Eight strictly correlated electrons in a power-law dot with a Gaussian core

In the continuous plane, eight electrons have a density ρ that is the sum of a part ∝ exp(−r²), holding 1, and a part ∝ (1 + r²/100)⁻⁴, holding 7. Pairs at distance d repel with w = 1/d. V is the least mean repulsion of any plan, a joint distribution of the 8 positions with density ρ.

Bounds on V are rounded outwards (lower ones down, upper ones up), and percentages come from the printed numbers unless stated otherwise.

A first bound uses only ∫r²ρ = 1·1 + 7·50 = 351. As Σ_{i<j} d² = 8Σ|r_i|² − |Σr_i|², the mean d² of the 28 pairs is at most (2/7)·351 ≈ 100.3, and since w is falling and convex in d², V is at least 28 times w at that d²: V ≥ 2.79.

Upper bounds. The mean number N(r) within r is 1, 2, … at r = 1.15, 2.30, 3.45, 4.53, 5.71, 7.20, 9.55. Cut ρ into 1600 thin annuli of equal weight, deal them into 200 equally likely configurations, optimize each one's angles and rotate it at random. Placing electrons at N(r) = t, 1 + t, 2 + t, … for 0 < t < 1 gives V ≤ 4.3690, the zigzag t, 2 − t, 2 + t, 4 − t, 4 + t, … gives 4.3176, and annealing the deal gives 4.3137 (5 s).

Lower bounds. Suppose w ≥ g = u(r) + u(r′) + Σ_{l≤L} K_l(r, r′) cos lθ at all radii and mutual angles θ, where each kernel K_l is positive semidefinite. Summed over all pairs and self-pairs, its term is a sum of squared multipole moments, which average at least those of ρ (zero for l > 0). So V ≥ 7∫ρu + ½∬ρρK₀ − ½Σ∫ρK_l(r, r). A semidefinite program finds g in 18 radial splines, and interval arithmetic checks it everywhere, lowering it slightly where needed. Gaps to the best plan are relative to its repulsion:
L | unknowns | V ≥ | gap | time | g at r = r′ = 4.5
0 | 171 | 3.5308 | 18% | 6 s | 0.111
1 | 342 | 4.1665 | 3.4% | 11 s | 0.154 + 0.054 cos θ
2 | 513 | 4.2886 | 0.58% | 12 s | 0.177 + 0.086 cos θ + 0.021 cos 2θ
3 | 684 | 4.3080 | 0.13% | 12 s | 0.187 + 0.101 cos θ + 0.031 cos 2θ + 0.007 cos 3θ
4 | 855 | 4.3081 | 0.13% | 12 s | 0.187 + 0.101 cos θ + 0.031 cos 2θ + 0.007 cos 3θ
Terms of g under 0.0005 in size are left out.

So 4.3081 ≤ V ≤ 4.3137. What follows is uncertified. In the best plan, multipole fluctuations account for 5% of the unrounded gap (l = 0), 21% (l = 1), 5% (l = 2) and 4% (l = 3). The rest is any other l, w − g on the plan's pairs, and discretization.

The bound's derivative approximates the Kantorovich potential v = δV/δρ; a trap −v would balance the repulsion. The last three columns are averages over the best plan, for an electron at r and for the count within r:
r | N(r) | ρ | v − v(15) | r² × outward force | distance to nearest neighbour | count's variance
0.42 | 0.20 | 0.33 | 1.56 | 0.02 | 2.5 | 0.16
0.8 | 0.61 | 0.23 | 1.50 | 0.12 | 2.3 | 0.24
1.5 | 1.35 | 0.095 | 1.34 | 0.56 | 2.3 | 0.23
2.4 | 2.08 | 0.054 | 1.13 | 1.31 | 2.7 | 0.24
3.3 | 2.87 | 0.044 | 0.946 | 2.07 | 3.4 | 0.12
4.1 | 3.61 | 0.036 | 0.806 | 2.73 | 3.9 | 0.35
5 | 4.42 | 0.027 | 0.672 | 3.48 | 4.3 | 0.39
5.9 | 5.14 | 0.020 | 0.557 | 4.09 | 5.0 | 0.12
7 | 5.88 | 0.014 | 0.440 | 4.72 | 5.9 | 0.36
8.5 | 6.63 | 0.0076 | 0.311 | 5.40 | 6.9 | 0.24
11 | 7.35 | 0.0028 | 0.156 | 6.13 | 8.8 | 0.23
15 | 7.80 | 0.00060 | 0 | 6.65 | 12 | 0.16

How closely the rounded series for g follow w at r = r′ = 4.5 (rounded and not yet lowered, they can slightly exceed it):
θ | w | L = 1 | L = 2 | L = 4
15° | 0.851 | 0.206 | 0.278 | 0.316
30° | 0.429 | 0.201 | 0.262 | 0.290
45° | 0.290 | 0.192 | 0.238 | 0.253
60° | 0.222 | 0.181 | 0.210 | 0.215
75° | 0.183 | 0.168 | 0.181 | 0.181
90° | 0.157 | 0.154 | 0.156 | 0.156
105° | 0.140 | 0.140 | 0.137 | 0.139
120° | 0.128 | 0.127 | 0.124 | 0.128
150° | 0.115 | 0.107 | 0.113 | 0.115
180° | 0.111 | 0.100 | 0.112 | 0.110

Each program's dual is a relaxed pair distribution. In any plan 8 + 2⟨Σ_{i<j} cos lθ⟩ is a mean square, but these distributions need to keep it nonnegative only for l ≤ L:
l | L = 1 | L = 2 | L = 4 | plan
1 | 0.1 | 0.3 | 0.4 | 0.3
2 | −37 | 2.0 | 1.4 | 1.0
3 | 23 | −24 | 4 | 1.9
4 | 42 | 32 | 8 | 4
5 | −13 | 0.1 | 24 | 18
6 | −10 | 18 | 1.7 | 2.6

Some of the plan's configurations, as radii and angles from the outermost, with their repulsion before rounding:
12 at 0°, 8.9 at 177°, 7.5 at 265°, 4.4 at 52°, 3.5 at 127°, 2.9 at 326°, 2.2 at 221°, 0.30 at 59°: repulsion 4.29
12 at 0°, 8.5 at 168°, 6.9 at 88°, 4.8 at 302°, 4.0 at 226°, 2.8 at 26°, 1.9 at 134°, 0.53 at 286°: repulsion 4.33
13 at 0°, 7.9 at 167°, 6.4 at 90°, 5.2 at 298°, 3.7 at 224°, 3.2 at 23°, 1.6 at 129°, 0.71 at 299°: repulsion 4.30
16 at 0°, 7.2 at 156°, 5.8 at 82°, 5.7 at 292°, 3.9 at 218°, 3.3 at 12°, 1.3 at 121°, 0.88 at 291°: repulsion 4.27
9.6 at 0°, 8.0 at 149°, 6.0 at 75°, 5.5 at 292°, 5.1 at 215°, 2.0 at 14°, 1.6 at 128°, 1.1 at 259°: repulsion 4.45